The fourth gap of the optical superlattice −8 cos 2x − 12 cos 4x + 5 cos 8x

An atom on the infinite line has H = −d²/dx² + V with V = −8 cos 2x − 12 cos 4x + 5 cos 8x, of period π, in recoil units. Bound the gap between bands 4 and 5.

Bounds are rounded outwards (lower ones down, upper ones up). Percentages, and bounds on the gap for this V, come from the printed numbers.

V is even, so by Floquet theory gap n lies between the levels aₙ and bₙ that grow out of cos nx and sin nx. Here they are a₄ and b₄, of period π. Subdividing the period proves V ≥ v = −15.9, against −25 from the amplitudes alone.

a₄ is the third level among 1, cos 2x, cos 4x, …, where
V × 1 = −8 cos 2x − 12 cos 4x + 5 cos 8x
V cos 2x = −4 − 6 cos 2x − 4 cos 4x − 3.5 cos 6x + 2.5 cos 10x
V cos 4x = −6 − 4 cos 2x + 2.5 cos 4x − 4 cos 6x − 6 cos 8x + 2.5 cos 12x
V cos 6x = −3.5 cos 2x − 4 cos 4x − 4 cos 8x − 6 cos 10x + 2.5 cos 14x
V cos 8x = 2.5 − 6 cos 4x − 4 cos 6x − 4 cos 10x − 6 cos 12x + 2.5 cos 16x
Twice the mean of f(H − E)g, for f and g up to cos 8x, is the matrix

  [−2E, −8, −12, 0, 5]
  [−8, −2 − E, −4, −3.5, 0]
  [−12, −4, 18.5 − E, −4, −6]
  [0, −3.5, −4, 36 − E, −4]
  [5, 0, −6, −4, 64 − E]

At E = 19.86 its pivots in Gaussian elimination (exact in sign) are −39.7, −20.2, 2.39, 10.9 and −0.0398. As three are negative, min–max gives a₄ < 19.86. On the omitted waves H − E ≥ q² + v − E, where q ≥ 10 is the wave number. So the Schur complement is at least the matrix minus Σ uuᵀ/(q² + v − E), with u each wave's column of couplings. For the lower bound take E = 19.74:

omitted | u | denominator
cos 10x | (0, 2.5, 0, −6, −4) | 100 − 15.9 − 19.74 = 64.36
cos 12x | (0, 0, 2.5, 0, −6) | 144 − 15.9 − 19.74 = 108.36
cos 14x | (0, 0, 0, 2.5, 0) | 196 − 15.9 − 19.74 = 160.36
cos 16x | (0, 0, 0, 0, 2.5) | 256 − 15.9 − 19.74 = 220.36

The entries that change are
(2, 2): −21.74 − 6.25/64.36 ≈ −21.83711
(2, 4): −3.5 + 15/64.36 ≈ −3.26694
(2, 5): 0 + 10/64.36 ≈ 0.15538
(3, 3): −1.24 − 6.25/108.36 ≈ −1.29768
(3, 5): −6 + 15/108.36 ≈ −5.86157
(4, 4): 16.26 − 36/64.36 − 6.25/160.36 ≈ 15.66167
(4, 5): −4 − 24/64.36 ≈ −4.37290
(5, 5): 44.26 − 16/64.36 − 36/108.36 − 6.25/220.36 ≈ 43.65081

The pivots become −39.5, −20.2, 2.47, 10.5 and 0.330. As only two are negative, a₄ ≥ 19.74.

b₄ is the second level among sin 2x, sin 4x, sin 6x, …, where
V sin 2x = 6 sin 2x − 4 sin 4x − 8.5 sin 6x + 2.5 sin 10x
V sin 4x = −4 sin 2x − 2.5 sin 4x − 4 sin 6x − 6 sin 8x + 2.5 sin 12x
V sin 6x = −8.5 sin 2x − 4 sin 4x − 4 sin 8x − 6 sin 10x + 2.5 sin 14x
V sin 8x = −6 sin 4x − 4 sin 6x − 4 sin 10x − 6 sin 12x + 2.5 sin 16x
V sin 10x = 2.5 sin 2x − 6 sin 6x − 4 sin 8x − 4 sin 12x − 6 sin 14x + 2.5 sin 18x
Up to sin 10x the matrix is

  [10 − E, −4, −8.5, 0, 2.5]
  [−4, 13.5 − E, −4, −6, 0]
  [−8.5, −4, 36 − E, −4, −6]
  [0, −6, −4, 64 − E, −4]
  [2.5, 0, −6, −4, 100 − E]

At E = 15.53 its pivots are −5.53, 0.863, 28.2, 2.53 and −2.21. As two are negative, b₄ < 15.53. For the lower bound take E = 15.51:

omitted | u | denominator
sin 12x | (0, 2.5, 0, −6, −4) | 144 − 15.9 − 15.51 = 112.59
sin 14x | (0, 0, 2.5, 0, −6) | 196 − 15.9 − 15.51 = 164.59
sin 16x | (0, 0, 0, 2.5, 0) | 256 − 15.9 − 15.51 = 224.59
sin 18x | (0, 0, 0, 0, 2.5) | 324 − 15.9 − 15.51 = 292.59

The entries that change are
(2, 2): −2.01 − 6.25/112.59 ≈ −2.06551
(2, 4): −6 + 15/112.59 ≈ −5.86677
(2, 5): 0 + 10/112.59 ≈ 0.08882
(3, 3): 20.49 − 6.25/164.59 ≈ 20.45203
(3, 5): −6 + 15/164.59 ≈ −5.90886
(4, 4): 48.49 − 36/112.59 − 6.25/224.59 ≈ 48.14243
(4, 5): −4 − 24/112.59 ≈ −4.21316
(5, 5): 84.49 − 16/112.59 − 36/164.59 − 6.25/292.59 ≈ 84.10781

The pivots become −5.51, 0.838, 27.9, 2.60 and 3.52. As only one is negative, b₄ ≥ 15.51.

So 4.21 ≤ a₄ − b₄ ≤ 4.35. With other numbers of waves in each sector:

waves | b₄ | a₄ | uncertainty/gap | time
3 | [15.26, 16.06] | [17.1, 22.0] | 134% | 2 ms
4 | [15.503, 15.557] | [19.0, 21.2] | 53% | 2 ms
5 | [15.511, 15.530] | [19.74, 19.86] | 3.3% | 2 ms
6 | [15.51326, 15.51387] | [19.772, 19.786] | 0.34% | 3 ms
7 | [15.51328, 15.51374] | [19.7732, 19.7757] | 0.069% | 3 ms
8 | [15.5133137, 15.5133217] | [19.7732, 19.7745] | 0.031% | 3 ms
9 | [15.5133141, 15.5133152] | [19.773354, 19.773390] | 0.00087% | 2 ms

The gap therefore lies in [4.2600388, 4.2600759].

Perturbatively, a₄ − b₄ is about twice the amplitude for scattering from wave number −4 to 4. Keeping only forward steps:
−4 → −2 → 0 → 2 → 4: (−4)×(−4)×(−4)×(−4)/(12×16×12) ≈ 0.111
−4 → −2 → 0 → 4: (−4)×(−4)×(−6)/(12×16) ≈ −0.500
−4 → −2 → 2 → 4: (−4)×(−6)×(−4)/(12×12) ≈ −0.667
−4 → 0 → 2 → 4: (−6)×(−4)×(−4)/(16×12) ≈ −0.500
−4 → 0 → 4: (−6)×(−6)/16 ≈ 2.25
−4 → 4: 2.5
Twice their sum is about 6.39, which is 1.50 times the true value.

Changing one amplitude:

amplitude of cos 8x | a₄ − b₄
−5 | [−2.16, −2.15]
0 | [0.996, 0.997]
2.5 | [2.61, 2.62]
5 | [4.26, 4.27]
10 | [7.65, 7.66]
15 | [11.1, 11.2]

The change of sign proves that gap 4 closes for some amplitude between −5 and 0.